Is there a gap in a chain of 3 species with biased exchange?

Each site of an infinite chain has the states |0⟩, |1⟩, |2⟩, and H = Σhᵢ, where hᵢ acts on 2 consecutive sites as P₁ + P₂ + 3P₃ + (1/2)P₄, with orthogonal projectors on
P₁: 2|01⟩ − |10⟩
P₂: |02⟩ − 3|20⟩
P₃: 2|12⟩ − 3|21⟩
P₄: |22⟩
Bound Δ, the infimum of the positive spectrum over all finite defects and domain walls between zero-energy states.

All bounds are rounded outwards (lower ones down, upper ones up). The percentage width comes from the printed bounds, as does the percentage after “at least”, which is rounded down.

The moves conserve the counts N(1) and N(2). Up to period 3, the repeating patterns on which no term acts are 0 and 1.

Upper bounds. H maps a finite defect in such patterns only to other shapes and positions of it, and any positive level among these is at least Δ (z is the Bloch phase per step, tried at ±1). A search of hundreds of defects for low levels gave these examples:
- …000 2 000… only hops, in steps of 1. On it 10H = 10 − 3z − 3z⁻¹. At z = 1 this is 2/5.
- …111 2 111… only hops, in steps of 1. On it 13H = 39 − 18z − 18z⁻¹. At z = 1 this is 3/13.
- …000 1 000… only hops, in steps of 1. On it 5H = 5 − 2z − 2z⁻¹. At z = 1 this is 1/5.

On 3 sites, h₁+h₂ splits the strings on which it acts into connected classes:
001 010 100 (and 1 more with this spectrum): [[4,−2,0], [−2,5,−2], [0,−2,1]]/5, eigenvalues 0, 3/5, 7/5
002 020 200: [[1,−3,0], [−3,10,−3], [0,−3,9]]/10, eigenvalues 0, 7/10, 13/10
012 021 102 120 201 210: [[224,−180,−52,0,0,0], [−180,283,0,0,−39,0], [−52,0,39,−39,0,0], [0,0,−39,237,0,−180], [0,−39,0,0,221,−52], [0,0,0,−180,−52,296]]/130, eigenvalues 0, 0.602, 0.749, 1.73, 3.38, …
022 202 220: [[6,−3,0], [−3,10,−3], [0,−3,14]]/10, characteristic polynomial (x − 1)(50x² − 100x + 33), eigenvalues (10 − √34)/10, 1, (10 + √34)/10
112 121 211: [[12,−18,0], [−18,39,−18], [0,−18,27]]/13, eigenvalues 0, 21/13, 57/13
122 212 221: [[37,−36,0], [−36,78,−36], [0,−36,67]]/26, characteristic polynomial 676x³ − 4732x² + 7999x − 2253, eigenvalues 0.351, 2.08, 4.57
222: 1

A short certificate, checked exactly, is M = {h₁,h₂} + ΣᵢΣ_P aᵢ(P) g(P) Pᵢ ≥ 0, where h = Σg(P) P:
projector | g | a₁, a₂ | g − Σa
P₁ | 1 | 0.47, 0.35 | 0.18
P₂ | 1 | 0.15, 0.67 | 0.18
P₃ | 3 | 1.25, 1.57 | 0.18
P₄ | 1/2 | −0.4, 0.72 | 0.18
The anticommutators have total weight 1 at distance 1, as in H², and farther terms commute and have products ≥ 0. So the translates of M add up to at most H² − 0.18H, and Δ ≥ 0.18.

Lower bounds. Let εₘ be the least nonzero level of m consecutive terms with open ends. Terms more than 1 apart commute, so their products are ≥ 0, and ‖h‖ ≤ 3. Squaring the block and adding its translates, as Knabe did, then gives Δ ≥ (mεₘ − 3)/(m − 1), which no length below makes positive. More flexibly, a semidefinite program makes Σᵢⱼhᵢhⱼ/(m − |i − j|) − γΣhᵢ/m + Y⊗1 − 1⊗Y ≥ 0 on the block, where Y acts on the excited states of m − 1 terms, within each class of strings that they connect. Over all translates Y cancels and only distant products are missing, so H² ≥ γH and Δ ≥ γ.
m | largest matrix | εₘ ≥ | in the class of | unknowns in Y | γ | seconds
2 | 6 | 0.3508 | 122 | 4 | 0.189 | 0.04
3 | 12 | 0.2880 | 1122 | 40 | 0.199999 | 0.07
4 | 30 | 0.2566 | 11122 | – | not run | 0.03
5 | 90 | 0.2391 | 111122 | – | not run | 0.05
6 | 210 | 0.2286 | 1111122 | – | not run | 0.2

What mattered at m = 3. Each version of that inequality is limited by a worst block state (uncertified), whose products at distance 0, 1, … add up to about the best γ, in units of its energy. With Y = 0 it has 16, 40, 44% of its energy on successive terms, whereas Y forces equal shares.
version | % of its energy in the leading parts of h | products by distance | γ
Y = 0 | P₂: 58, P₃: 41, P₁: 1 | 1.812, −1.852, 0.001 | none
no products beyond distance 1 | P₁: 81, P₂: 13, P₃: 6 | 1.109, −0.914 | 0.1951
full | P₁: 100 | 1.000, −0.800, ≈0 | 0.199999

So 0.199999 ≤ Δ ≤ 1/5, a width of under 0.001% of the upper bound. The level ε₆ exceeds Δ by at least 14%.